Temple and Schur bounds for Fe₄ as a triangle with a dangling site

All 4 sites are Fe³⁺ (s = 5/2). H = Σ J Sᵢ·Sⱼ over 4 bonds (model values, cm⁻¹):
J = 50 on 1–2
J = 10 on 1–3, 3–4
J = 8 on 2–3
Bound E(S), the lowest energy of total spin S, and find the ground state's spin.

Bounds are rounded outwards (lower ones down, upper ones up), and the squared elements w and the terms of Schur's sum are rounded up. Errors and differences come from the printed numbers.

With S(…) summing spins, H is H₀ = 50 S₁·S₂ + 10 S(1,2,4)·S₃ plus V = −2 S₂·S₃. If S(1,2) and S(1,2,4) have spins a and b, H₀ has Kambe's levels ε = 25 a(a+1) − 5 b(b+1) + 5 S(S+1) − 481.25. Also −2 S₂·S₃ ≥ −2×(5/2)×(5/2) = −12.5.

By Weyl, a sector's nth level is at least its nth ε − 12.5; ρ is this bound for n = 2. Its first Kambe state has ⟨H⟩ = η ≥ E, where each bond of V adds J × projection factors × the dot product of the groups it joins. V's squared elements w to other states follow from 6j symbols, and only nonzero ones are listed. Temple gives E ≥ η − Σw/(ρ − η) if η < ρ. The Schur complement gives E ≥ L if L < ρ and Σ w/(ε − 12.5 − L) ≤ η − L.

S = 0, 6 multiplets: (a, b) = (0, 5/2) at ε = −525, (1, 5/2) at −475, (2, 5/2) at −375, (3, 5/2) at −225, …
  η = −525 + 0 = −525, and ρ = −487.5.
  To (1, 5/2) at −475: w = 2²×1225/48 < 102.09
  Temple: E ≥ −525 − 102.09/37.5 ≥ −527.73.
  Schur: L = −527.55 works, as 102.09/40.05 ≤ 2.5491 ≤ 2.55.

S = 1, 15 multiplets: (a, b) = (0, 5/2) at ε = −515, (1, 7/2) at −500, (1, 5/2) at −465, (1, 3/2) at −440, …
  η = −515 + 0 = −515, and ρ = −512.5.
  To (1, 7/2) at −500: w = 2²×25/9 < 11.12
  To (1, 5/2) at −465: w = 2²×961/48 < 80.09
  To (1, 3/2) at −440: w = 2²×49/18 < 10.89
  Temple: E ≥ −515 − 102.1/2.5 ≥ −555.84, worse than Weyl's −527.5.
  Schur: L = −518.86 works, as 11.12/6.36 + 80.09/41.36 + 10.89/66.36 ≤ 1.749 + 1.937 + 0.165 = 3.851 ≤ 3.86.

Diagonalization certifies −526.94433 ≤ E(0) ≤ −526.94432. Errors from that upper end, relative to η − E ≈ −525 + 526.94432 = 1.94432, with Schur and Ritz keeping the lowest Kambe states exactly:
  Weyl: ≥ −537.5 (543%)
  Temple: ≥ −527.73 (40%)
  1 state: ≥ −527.55 (31%), ≤ −525 (100%)
  2 states: ≥ −526.9461 (0.092%), ≤ −526.928 (0.84%)
  3 states: ≥ −526.94433 (<0.01%), ≤ −526.94430 (<0.01%)
Second-order perturbation theory, −525 − 102.09/50 ≈ −527.042, is too low by 5.0% of η − E.

For other spins Weyl gives E(2) ≥ −507.5 from (0, 5/2), E(3) ≥ −477.5 from (0, 5/2), E(4) ≥ −437.5 from (0, 5/2), and no less for the rest. So S = 0 is lowest, by between −518.86 + 526.94432 = 8.08432 and −515 + 526.94433 = 11.94433 cm⁻¹.